Orientation of CCCO in 100 kV/cm and 50 GW/cm²

Treat CCCO as a rigid linear rotor with B = 4.815 GHz. A static field of 100 kV/cm acts on its dipole of 2.28 D, and a nonresonant laser of 50 GW/cm², polarized along that field, acts on its polarizability anisotropy of 6.1 Å³ (B3LYP/def2-TZVPPD). The coupling is 0.5034 GHz per D·kV/cm and 0.3163 GHz per Å³·GW/cm². In units of B, rounded, with constants dropped and nuclear spin ignored,

H = J² − 23.8 cos θ − 20 cos²θ,

where θ is the angle between axis and field. The angular momentum J has projection M = 3 on the field. Bound the lowest energy E in this sector, and its ⟨cos θ⟩. All claims are about this model, not about experiment.

Bounds, including derived ones and the tabulated min U and max U, are rounded outwards (lower ones down, upper ones up). Slacks come from the printed numbers.

Put c = cos θ and write the state's θ dependence as (1 − c²)^(3/2)f(c). Then H takes f to −(1 − c²)f″ + 8cf′ + (12 − 23.8c − 20c²)f. Dropping the derivatives gives E ≥ −31.80, from c = 1. The field-free state f = 1 has ⟨c⟩ = 0 and ⟨c²⟩ = 1/9, so E ≤ 9.78.

For f = exp(∫W dc) the local energy is

U = 12 − 23.8c − 20c² + 8cW − (1 − c²)(W′ + W²),

and Barta's inequalities put E between its least and greatest values on [−1, 1]. The least is concave in W, so finding a good polynomial W is a convex problem.

W = 3 gives U = 3 + 0.2c − 11c², with minima −8.20 at c = −1 and −7.80 at c = 1.

W = 3.1 + c gives U = 1.39 − 5.2c − 2.39c² + 6.2c³ + c⁴, with minima −1.000 at c = −1 and −1.127 at c = 0.62.

W = 3.3505 + 0.903c − 0.3756c² gives U ≈ −0.12885 − 2.2958c + 1.05434c² + 2.97334c³ − 1.84256c⁴ − 0.67833c⁵ + 0.14108c⁶, with minima −0.7752 at c = −1, −0.7774 at c = 0.53 and −0.7768 at c = 1.

In the table, Ritz's upper bound uses a polynomial f of one degree more than W. Degree 25 gives E ≤ −0.70928316, which is 10.5 below the field-free state's energy. Slack is the distance from min U up to that bound, relative to 10.5. The moments are those of the dual optimum, an uncertified distribution on the lowest points of U.

degree of W | min U | slack | max U | Ritz | ⟨c⟩ | ⟨c²⟩ | time
0 | −8.2 | 71% | 3.1 | 3.9 | 0.000 | 1.000 | 20 ms
1 | −1.13 | 4.0% | 2.8 | 0.9 | 0.547 | 0.412 | 40 ms
2 | −0.778 | 0.65% | 0.9 | −0.33 | 0.574 | 0.383 | 60 ms
3 | −0.7139 | 0.044% | −0.30 | −0.643 | 0.579 | 0.378 | 80 ms
5 | −0.709300 | 0.00016% | −0.51 | −0.70856 | 0.579 | 0.378 | 200 ms
7 | −0.7092850 | 1.8×10⁻⁵% | −0.38 | −0.7092803 | 0.579 | 0.378 | 300 ms

The state of degree 25 has ⟨c⟩ = 0.579 and ⟨c²⟩ = 0.378. Altogether −0.7092850 ≤ E ≤ −0.70928316, or about −3.415 GHz for CCCO. Barta's lower bound is closer than Ritz's upper one at degree 1, 2, 3, 5 and 7. The constant W = 23.8/8 would make U flat, and the bound exact, if the cos²θ coupling were W² ≈ 8.85 in place of 20.

E is concave in the coupling x = 23.8 of cos θ, with slope −⟨cos θ⟩. Lower bounds on either side (each from its own W), with the Ritz bound at x (rounded up), therefore enclose the slope. W of degree 0 gives E ≥ −9 at x = −6.2 and E ≥ −21 at 53.8, so (−9)/30 ≤ ⟨cos θ⟩ ≤ (21)/30, or −0.3 ≤ ⟨cos θ⟩ ≤ 0.7. W of degree 1 gives E ≥ 4 at x = 13.8 and E ≥ −6.9 at 33.8, so (4 + 0.7)/10 ≤ ⟨cos θ⟩ ≤ (−0.7 + 6.9)/10, or 0.47 ≤ ⟨cos θ⟩ ≤ 0.62. W of degree 7 gives E ≥ −0.6919106 at x = 23.77 and E ≥ −0.7266647 at 23.83, so (−0.6919106 + 0.7092831)/0.03 ≤ ⟨cos θ⟩ ≤ (−0.7092831 + 0.7266647)/0.03, or 0.57908 ≤ ⟨cos θ⟩ ≤ 0.57939. The mean dipole of CCCO along the field is between 1.32030 and 1.32101 D.

Gaps and ratios use the printed bounds unless stated. Intermediate decimals and uncertified values are each rounded from full precision. The final lower bound is the table's at degree 7.